Certifying the spin gap of an acyclic C₁₀H₁₂ non-Kekulé diradical in the Pariser–Parr–Pople model

The molecule is C₁₀H₁₂, with the SMILES [CH2]C(=C)C=CC([CH2])=CC=C. Its 10 carbons, numbered in that order, have one π orbital each, and the nine bonds are 1–2–3, 4–5–6–7, 8–9–10, 2–4 and 6–8. The Hamiltonian is H = −t Σ hᵢⱼ + U Σ nᵢ↑nᵢ↓ + Σ Vᵢⱼ(nᵢ − 1)(nⱼ − 1), where hᵢⱼ = Σσ (c†ᵢσ cⱼσ + h.c.) hops along a bond. Here t = 2.4 eV and U = 11.26 eV. The geometry is idealized as flat, with bonds of 1.4 Å and 120° angles; 1–2–4–5, 2–4–5–6, 4–5–6–8, 5–6–8–9 and 6–8–9–10 are trans. The last sum has each pair of atoms once. At r Å apart, Vᵢⱼ is Ohno's form U/√(1 + (Ur/14.4)²) rounded to 0.01 eV, which at the shortest distances gives 7.59 eV at 1.40 Å, 5.25 eV at 2.425 Å and 4.68 eV at 2.80 Å.

For 10 π electrons in this finite lattice model, E(S) is the lowest energy with total spin S. Which spin lies lowest, and by how much?

Bounds are rounded outwards (lower ones down, upper ones up). Gaps and ratios come from the rounded numbers.

The Hückel levels are ±4.927, ±4.157, ±2.901, ±1.368 and 0 (twice) eV, so 10 free electrons leave an open shell, with two in the two orbitals at 0 eV. That level is spanned by |1⟩ − |3⟩ and |7⟩ − |8⟩ + |10⟩, which share no atom. Atoms 1, 3, 4, 6 and 9 form one sublattice, against five in the other, so Ovchinnikov's rule suggests S = 0. The table has the first four of the six possible spins.

S | multiplets | free electrons | E(S) ≤ (Lanczos vector)
0 | 19,404 | −26.71 | −18.8621
1 | 29,700 | −26.71 | −18.8208
2 | 12,375 | −23.97 | −16.9472
3 | 1,925 | −18.17 | −12.7100

The trial states suggest Δ = E(1) − E(0) ≈ 0.0413 eV, but a positive lower bound on Δ needs a lower bound on E(1) above −18.8621 eV. We minimize ⟨H⟩ over moments for which ⟨A†B⟩ is a positive semidefinite matrix, and verify the dual solution in interval arithmetic. The sector enters as ⟨A†Z⟩ = 0 for Z = Σnᵢ − 10 and the total Sᶻ − S and S⁺, which annihilate a multiplet's top state. Moments are averaged over particle–hole conjugation. Rung 0 draws A and B from 1, cᵢσ, nᵢ, nᵢ↑nᵢ↓, cᵢ↑cᵢ↓ and the spins Sᵢ, and each later rung adds a family, all together with adjoints, spin-rotated images and i ↔ j.

rung | added | moments | seconds | E(0) ≥ | E(1) ≥ | Δ ≥ | Δ ≤
0 | – | 215 and 380 | 0.2 | −26.7051 | −26.7051 | −7.8430 | 7.8843
1 | nᵢ↓cᵢ↑ on the 10 atoms | 280 and 515 | 0.3 | −22.4935 | −22.0495 | −3.1874 | 3.6727
2 | c†ᵢσ cⱼσ′ and cᵢσ cⱼσ′ on the 9 bonds | 538 and 1149 | 1.8 | −19.8625 | −19.5936 | −0.7315 | 1.0417
3 | Sᶻᵢcⱼ↑ + S⁻ᵢcⱼ↓ on the 9 bonds | 734 and 1541 | 3.0 | −19.4501 | −19.3146 | −0.4525 | 0.6293
4 | nᵢcⱼ↑ on the 9 bonds | 1034 and 2151 | 7.8 | −19.3086 | −19.1714 | −0.3093 | 0.4878
5 | c†ⱼ↓cᵢ↑cᵢ↓ on the 9 bonds | 1438 and 2969 | 15 | −19.2199 | −19.0964 | −0.2343 | 0.3991

No rung proves Δ > 0: the last leaves 0.2756 eV between the bounds on E(1), which is 6.7 times the expected gap. The differences of each rung's two lower bounds, 0.4440, 0.2689, 0.1355, 0.1372 and 0.1235 eV from rung 1 on, are only estimates. At rung 4, a rotation-invariant mixture with only ⟨S²⟩ ≥ 2 has 1034 moments and gives E(1) ≥ −19.3101 eV, a loss of 0.1387 eV. Keeping Sᶻ = 1 but dropping the condition on S⁺ gives −19.1726 eV, a loss of 0.0012 eV.

Some uncertified moments at rung 5, beside the trial states', are:

moment | S = 0, optimum | S = 0, trial | S = 1, optimum | S = 1, trial
⟨Sᶻ₁⟩ | 0.000 | 0.000 | 0.274 | 0.289
⟨Sᶻ₂⟩ | 0.000 | 0.000 | −0.054 | −0.063
⟨Sᶻ₃⟩ | 0.000 | 0.000 | 0.266 | 0.280
⟨Sᶻ₄⟩ | 0.000 | 0.000 | 0.013 | −0.001
⟨Sᶻ₅⟩ | 0.000 | 0.000 | 0.003 | −0.008
⟨Sᶻ₆⟩ | 0.000 | 0.000 | −0.040 | −0.051
⟨Sᶻ₇⟩ | 0.000 | 0.000 | 0.197 | 0.186
⟨Sᶻ₈⟩ | 0.000 | 0.000 | 0.197 | 0.223
⟨h₁₂⟩ | 1.202 | 1.213 | 1.202 | 1.220
⟨h₂₃⟩ | 1.209 | 1.234 | 1.216 | 1.243
⟨h₂₄⟩ | 0.797 | 0.717 | 0.771 | 0.688
⟨h₄₅⟩ | 1.558 | 1.605 | 1.553 | 1.627
⟨h₅₆⟩ | 0.812 | 0.741 | 0.807 | 0.712
⟨h₆₇⟩ | 1.315 | 1.389 | 1.327 | 1.414
⟨h₆₈⟩ | 1.021 | 0.968 | 0.998 | 0.959
⟨h₈₉⟩ | 1.114 | 1.082 | 1.108 | 1.090
electrons per orbital at −2.901 | 1.921 | 1.919 | 1.920 | 1.916
electrons per orbital at −1.368 | 1.847 | 1.834 | 1.808 | 1.850
electrons per orbital at 0.000 | 1.000 | 1.000 | 1.000 | 1.000
electrons per orbital at 1.368 | 0.153 | 0.166 | 0.192 | 0.150

For the plain Hubbard model on the same graph, in units of t, the first rungs give these lower bounds on Δ.

model | E(0) ≤ | E(1) ≤ | difference | rung 1 | rung 2 | rung 3 | rung 4
Hubbard, U = 1t | −9.048 | −9.040 | 0.008 | −0.127 | −0.118 | −0.043 | −0.033
Hubbard, U = 2t | −7.378 | −7.360 | 0.018 | −0.368 | −0.301 | −0.111 | −0.094
Hubbard, U = 4t | −5.078 | −5.053 | 0.025 | −0.680 | −0.527 | −0.205 | −0.184